Casimir bounds for Fe₁₄ as a 14-site fragment of the triangular lattice

All 14 sites are Fe³⁺ (s = 5/2). H = Σ J Sᵢ·Sⱼ over 29 bonds (model values, cm⁻¹):
J = 20 on 1–2, 1–3, 1–4, 2–4, 2–5, 3–4, 3–6, 3–7, 4–5, 4–7, 4–8, 5–8, 5–9, 6–7, 6–10, 7–8, 7–10, 7–11, 8–9, 8–11, 8–12, 9–12, 10–11, 10–13, 11–12, 11–13, 11–14, 12–14, 13–14
Bound E₀, the lowest of its 7.8×10¹⁰ energies, by splitting H into solvable pieces.

Bounds, including those in the coupled state's steps, are rounded outwards (lower ones down, upper ones up). Gaps, the slack and its shares come from the printed numbers.

If H is a sum of pieces, E₀ is at least the sum of their lowest eigenvalues. S(A) sums the spins on the sites A, so S(A)² = Σ s(s+1) + 2Σ Sᵢ·Sⱼ. Two such spins of sizes a and b, coupled to c (written a ⊗ b → c), have S(A)·S(B) = [c(c+1) − a(a+1) − b(b+1)]/2. Images are under the 4 symmetries generated by (1 2)(3 5)(6 9)(7 8)(10 12)(13 14) and (1 13)(2 14)(3 10)(4 11)(5 12).

Minimizing each bond, E₀ ≥ −29×20×(5/2)×(5/2 + 1) = −5075. That would need S₄·S(1,2,3,5,7,8) = −6×8.75 = −52.5, below its minimum −40.

A star is a site with some of its neighbours. A linear program shares the couplings among stars:
  10 S₄·S(1,2,3,5,7,8) ≥ −10×(5/2)×(15 + 1) = −400; likewise S₁₁·S(7,8,10,12,13,14)
  10 S₇·S(3,4,6,8,10,11) ≥ −10×(5/2)×(15 + 1) = −400; likewise S₈·S(4,5,7,9,11,12)
  10 S₃·S(1,4,6,7) ≥ −10×(5/2)×(10 + 1) = −275; likewise S₅·S(2,4,8,9), S₁₀·S(6,7,11,13) and S₁₂·S(8,9,11,14)
  10 S₁·S(2,3,4) ≥ −10×(5/2)×(15/2 + 1) = −212.5; likewise S₂·S(1,4,5), S₁₃·S(10,11,14) and S₁₄·S(11,12,13)
  10 S₆·S(3,7,10) ≥ −10×(5/2)×(15/2 + 1) = −212.5; likewise S₉·S(5,8,12)
Pairs in several pieces get their full J: 2×10 = 20 on 1–2, 1–3, 1–4, 3–4, 3–6, 3–7, 4–7, 6–7, 7–8 (and pairs equivalent by symmetry). So E₀ ≥ −2×400 − 2×400 − 4×275 − 4×212.5 − 2×212.5 = −3975. No weights do better: ⟨Sᵢ·Sⱼ⟩ = −7.5 on 1–2, 1–3, 3–6, 4–7; −6.25 on 1–4, 3–4, 3–7, 6–7, 7–8 (and images) obeys all such inequalities at this energy. But it makes S(4,7,8)² = 26.25 + 2×(−2×7.5 − 6.25) = −16.25, below its minimum 0.75.

Adding triangles:
  5 S₁·S(2,3) ≥ −5×(5/2)×(5 + 1) = −75; likewise S₂·S(1,5), S₁₃·S(10,14) and S₁₄·S(12,13)
  5 S(1,2,4)² ≥ 5×(1/2)×(3/2) = 3.75; likewise S(11,13,14)²
  5 S(1,3,4)² ≥ 5×(1/2)×(3/2) = 3.75; likewise S(2,4,5)², S(10,11,13)² and S(11,12,14)²
  5 S₃·S(1,6) ≥ −5×(5/2)×(5 + 1) = −75; likewise S₅·S(2,9), S₁₀·S(6,13) and S₁₂·S(9,14)
  5 S(3,4,7)² ≥ 5×(1/2)×(3/2) = 3.75; likewise S(4,5,8)², S(7,10,11)² and S(8,11,12)²
  5 S(3,6,7)² ≥ 5×(1/2)×(3/2) = 3.75; likewise S(5,8,9)², S(6,7,10)² and S(8,9,12)²
  5 S(4,7,8)² ≥ 5×(1/2)×(3/2) = 3.75; likewise S(7,8,11)²
  5 S₆·S(3,10) ≥ −5×(5/2)×(5 + 1) = −75; likewise S₉·S(5,12)
Pairs in several pieces get their full J: 10 + 2×5 = 20 on 1–2, 1–3, 3–6; 2×10 = 20 on 1–4, 3–4, 3–7, 4–7, 6–7, 7–8 (and pairs equivalent by symmetry). Subtract the squares' s(s+1) terms, 240×8.75 = 2100. So E₀ ≥ −4×75 + 2×3.75 + 4×3.75 − 4×75 + 4×3.75 + 4×3.75 + 2×3.75 − 2×75 − 2100 = −2790. Bicliques such as S(1,4)·S(2,3) gain nothing.

S(A)², S(B)² and S(A)·S(B) commute, so mixed pieces are solvable too, bonded or not:
  7.5 S₃·S(1,4,6,7) + 1.25 S(1,4,6,7)² is least at 5/2 ⊗ 7 → 9/2: 7.5×(−20) + 1.25×56 = −80 [4 images]
  10 S₁·S(2,3,4) + 2.5 S(2,3,4)² is least at 5/2 ⊗ 9/2 → 2: 10×(−13.75) + 2.5×24.75 = −75.625 [4 images]
  5 S(3,8)·S(4,7) + 6.25 S(4,7)² is least at 5 ⊗ 2 → 3: 5×(−12) + 6.25×6 = −22.5 [4 images]
  −2.5 S₆·S(1,3,4) + 1.25 S(1,3,4)² is least at 5/2 ⊗ 5/2 → 5: −2.5×6.25 + 1.25×8.75 = −4.6875 [4 images]
  15 S₆·S(3,7,10) + 3.75 S(3,7,10)² is least at 5/2 ⊗ 9/2 → 2: 15×(−13.75) + 3.75×24.75 = −113.4375 [2 images]
  −5 S₁·S₅ ≥ −5×(5/2)×(5/2) = −31.25; likewise S₂·S₃, S₁₀·S₁₄ and S₁₂·S₁₃
  −2.5 S₁·S₇ ≥ −2.5×(5/2)×(5/2) = −15.625; likewise S₂·S₈, S₇·S₁₃ and S₈·S₁₄
  −7.5 S₃·S₁₀ ≥ −7.5×(5/2)×(5/2) = −46.875; likewise S₅·S₁₂
Pairs in several pieces get their full J: 2×10 = 20 on 1–2; 10 + 7.5 + 2.5 = 20 on 1–3; 10 + 5 + 2×2.5 = 20 on 1–4; 5 − 5 = 0 on 1–5; 2.5 − 2.5 = 0 on 1–6, 1–7, 4–6; 7.5 + 2×5 + 2.5 = 20 on 3–4; 15 + 7.5 − 2.5 = 20 on 3–6; 2×7.5 + 5 = 20 on 3–7; 7.5 − 7.5 = 0 on 3–10; 12.5 + 5 + 2.5 = 20 on 4–7; 15 + 2×2.5 = 20 on 6–7; 4×5 = 20 on 7–8 (and pairs equivalent by symmetry). Subtract the squares' s(s+1) terms, 137.5×8.75 = 1203.125. So E₀ ≥ −4×80 − 4×75.625 − 4×22.5 − 4×4.6875 − 2×113.4375 − 4×31.25 − 4×15.625 − 2×46.875 − 1203.125 = −2442.5.

Any state's mean energy bounds E₀ from above. A collinear state with 2, 3, 8, 9, 10, 14 down frustrates 1–4, 4–5, 4–7, 6–7, 7–11, 8–9, 11–12, 11–13 and gives −21×125 + 8×125 = −1625. In a coupled state Sᵢ acts as gᵢS(A) (projection theorem), with g = 1 at first. Joining A to B adds the energy K times the product S(A)·S(B), where K = Σ J gᵢgⱼ over the bonds between them:
  Align S(1,5,12) to 15/2: g = 1/3.
  Align S(2,3,10) to 15/2: g = 1/3.
  Align S(4,11) to 5: g = 1/2.
  Align S(7,13) to 5: g = 1/2.
  Align S(8,14) to 5: g = 1/2.
  S(1,5,12) with S₉, 15/2 ⊗ 5/2 → 5: product (30 − 63.75 − 8.75)/2 = −21.25, K = 2×20×(1/3) = 40/3, energy −850/3; g scales by (63.75 − 21.25)/30 = 17/12 and −5/12.
  S(2,3,10) with S₆, 15/2 ⊗ 5/2 → 5: product (30 − 63.75 − 8.75)/2 = −21.25, K = 2×20×(1/3) = 40/3, energy −850/3; g scales by (63.75 − 21.25)/30 = 17/12 and −5/12.
  S(2,3,6,10) with S(8,14), 5 ⊗ 5 → 10: product (110 − 30 − 30)/2 = 25, K = 0, energy 0; g scales by 1/2 and 1/2.
  S(1,5,9,12) with S(7,13), 5 ⊗ 5 → 10: product (110 − 30 − 30)/2 = 25, K = 0, energy 0; g scales by 1/2 and 1/2.
  S(1,5,7,9,12,13) with S(2,3,6,8,10,14), 10 ⊗ 10 → 6: product (42 − 110 − 110)/2 = −89, K = 3×20×(17/72)×(17/72) + 6×20×(17/72)×(1/4) + 2×20×(−5/24)×(1/4) + 2×20×(1/4)×(1/4) = 4685/432, energy < −965.19; g scales by 1/2 and 1/2.
  S(1,2,3,5…10,12,13,14) with S(4,11), 6 ⊗ 5 → 1: product (2 − 42 − 30)/2 = −35, K = 6×20×(17/144)×(1/2) + 6×20×(1/8)×(1/2) = 175/12, energy −6125/12.
So E₀ ≤ −2×850/3 − 965.19 − 6125/12 < −2042.2, with S = 1.

method | certified E₀ | relative gap to −2232.7
29 bonds | ≥ −5075.0 | 127%
+ 296 stars | ≥ −3975.0 | 78%
+ 16 triangles | ≥ −2790.0 | 25%
+ 19 bicliques | ≥ −2790.0 | 25%
28 pieces as above | ≥ −2442.5 | 9.4%
best mixed pieces found on pairs, ≤ 6 connected sites, stars or bicliques (0.6 s) | ≥ −2390.9 | 7.1%
SDP, ⟨O†O⟩ ≥ 0 for O linear in the spins (29 moments, <0.1 s) | ≥ −2738.6 | 23%
SDP, O quadratic (1137 moments, 3 s) | ≥ −2258.6 | 1.2%
collinear | ≤ −1625.0 | 27%
coupled | ≤ −2042.2 | 8.5%
matrix-product state (80 multiplets kept, S = 0, 6 s) | ≤ −2232.7 | 0

Uncertified ⟨Sᵢ·Sⱼ⟩, averaged over images, in the matrix-product state (coupled state in brackets): −6.78 (−5.26) on 1–2, −5.78 (−5.11) on 1–3, −1.57 (−2.13) on 1–4, −2.74 (−2.07) on 3–4, −6.33 (−7.08) on 3–6, −3.42 (−5.25) on 3–7, −4.14 (−2.19) on 4–7, −0.01 (4.64) on 6–7, −2.15 (−5.56) on 7–8. The last split's slack, −2232.7 + 2442.5 = 209.8, divides among its pieces by how far their means in that state (from unrounded correlations) exceed their minima:
piece | mean | minimum | share with images
5 S(3,8)·S(4,7) + 6.25 S(4,7)² | −4.7 | −22.5 | 34%
−2.5 S₆·S(1,3,4) + 1.25 S(1,3,4)² | 5.3 | −4.6875 | 19%
10 S₁·S(2,3,4) + 2.5 S(2,3,4)² | −68.1 | −75.625 | 14%
15 S₆·S(3,7,10) + 3.75 S(3,7,10)² | −99.3 | −113.4375 | 13%
7.5 S₃·S(1,4,6,7) + 1.25 S(1,4,6,7)² | −76.4 | −80 | 7%
−2.5 S₁·S₇ | −13.1 | −15.625 | 5%
−5 S₁·S₅ | −29.0 | −31.25 | 4%
−7.5 S₃·S₁₀ | −43.6 | −46.875 | 3%
Rounding makes the shares total 99%.